Diffusion coefficient of an exclusion process with longer or concerted jumps

Each site of an infinite chain is empty (0) or holds a particle (1). Strings of adjacent sites change at these rates:
0101 ⇌ 0011: 2 both ways
1100 ⇌ 1010: 2 both ways
1101 ⇌ 1011: 2 both ways
110 ⇌ 011: 2 both ways
1110 ⇌ 0111: 1/2 both ways
In equilibrium the sites are independent, and 0, 1 have probabilities 1/2, 1/2. Particles are conserved, so there is no gap: if nothing else is conserved, hydrodynamics predicts that a wave of small wave number k relaxes at the rate Dk². Bound the Green–Kubo coefficient D.

Bounds are rounded outwards (lower ones down, upper ones up). Percentages come from the printed bounds, and the one after “at least” is rounded down.

The density is 1/2, and the particle number's variance per site is χ = 1/4. By the Varadhan–Spohn formula, Dχ is the infimum of ΣPc(d + δG)². The sum is over the forward moves, of probability P, rate c and particle displacement d, and δG is the change in any weighted count G of local patterns. G = 0 gives Dχ ≤ (1/16)(2) + (1/16)(2) + (1/16)(2) + (1/8)(2)(4) + (1/16)(1/2)(9) = 53/32, so D ≤ 53/8.

Upper bounds. Let N count a pattern, with * for any site. Scaling one count optimally removes b²/A, where b = ΣPc·d·δG and A = ΣPc·δG². For G = N(1*11) − N(11*1), the flux Pc splits by (d, δG) as (1, −1): 9/64, (1, 0): 21/128, (1, 1): 1/16, (1, 2): 1/128, (2, −2): 1/256, (2, −1): 3/64, (2, 0): 19/128, (2, 1): 3/64, (2, 2): 1/256, (3, −2): 1/2048, (3, −1): 3/512, (3, 0): 19/1024, (3, 1): 3/512, (3, 2): 1/2048. The distinct gains from a pattern of up to 4 sites that contains no 0, alone or less its mirror image:
G | b | A | D ≤
N(1*11) | −1/32 | 87/256 | 6.614
N(1*11) − N(11*1) | −1/16 | 3/8 | 6.584

Lower bounds. Take other reversible rates a, of either sign, on the same moves, such that forward minus backward rates in a window equal h(window less its last site) − h(window less its first). Then ΣPa·δG = 0 for every G, and Cauchy–Schwarz gives Dχ ≥ (ΣPad)²/Σ(Pa²/c).
With each rule padded to 4 sites (an odd extra site goes on the right), take a = 1 for 0101→0011, 1 for 1100→1010, 2 for 1101→1011, 3 for 1100→0110, 3 for 1101→0111, 1 for 1110→0111. Then h = [*11] − [1*1] + 4[11*] + [111], where brackets test a pattern. So Dχ ≥ (19/16)²/(7/8), and D ≥ 361/56.
With each rule padded to 6 sites (an odd extra site goes on the right), take a = 5 for 001010→000110, 4 for 001011→000111, 5 for 101010→100110, 4 for 101011→100111, 5 for 011000→010100, 5 for 011001→010101, 4 for 111000→110100, 4 for 111001→110101, 8 for 011010→010110, 7 for 011011→010111, 7 for 111010→110110, 6 for 111011→110111, 10 for 011000→001100, 10 for 011001→001101, 11 for 011010→001110, 11 for 011011→001111, 11 for 111000→101100, 11 for 111001→101101, 12 for 111010→101110, 12 for 111011→101111, 4 for 011100→001110, 4 for 011101→001111, 4 for 111100→101110, 4 for 111101→101111. Then h = 5[**11*] − [**111] − 5[*1*1*] + [*1*11] + 15[*11**] + 4[*111*] − [1*11*] + [11*1*]. So Dχ ≥ (9/2)²/(795/64), and D ≥ 6.520.

Optimizing over all patterns, or all such rates, within a window:
sites | independent choices of a | D ≥ | D ≤ | seconds
2 | – | – | 6.625 | <0.01
3 | – | – | 6.625 | <0.01
4 | 3 | 6.458 | 6.5834 | 0.01
5 | – | – | 6.5822 | 0.03
6 | 9 | 6.528 | 6.5816 | 0.1
7 | – | – | 6.5815 | 0.6
8 | 32 | 6.5737 | 6.5814 | 2
10 | 121 | 6.5802 | – | 2

So 6.5802 ≤ D ≤ 6.5814, a width of 0.018% of the upper bound. The uncorrelated estimate G = 0 is too high by at least 0.66%. With the same rates at other densities (a on 8 sites, G on 7):
density | bound from G = 0 | D ≥ | D ≤
1/10 | 1.225 | 1.219 | 1.220
1/4 | 3.157 | 3.129 | 3.132
3/4 | 10.41 | 10.37 | 10.39
9/10 | 12.83 | 12.81 | 12.82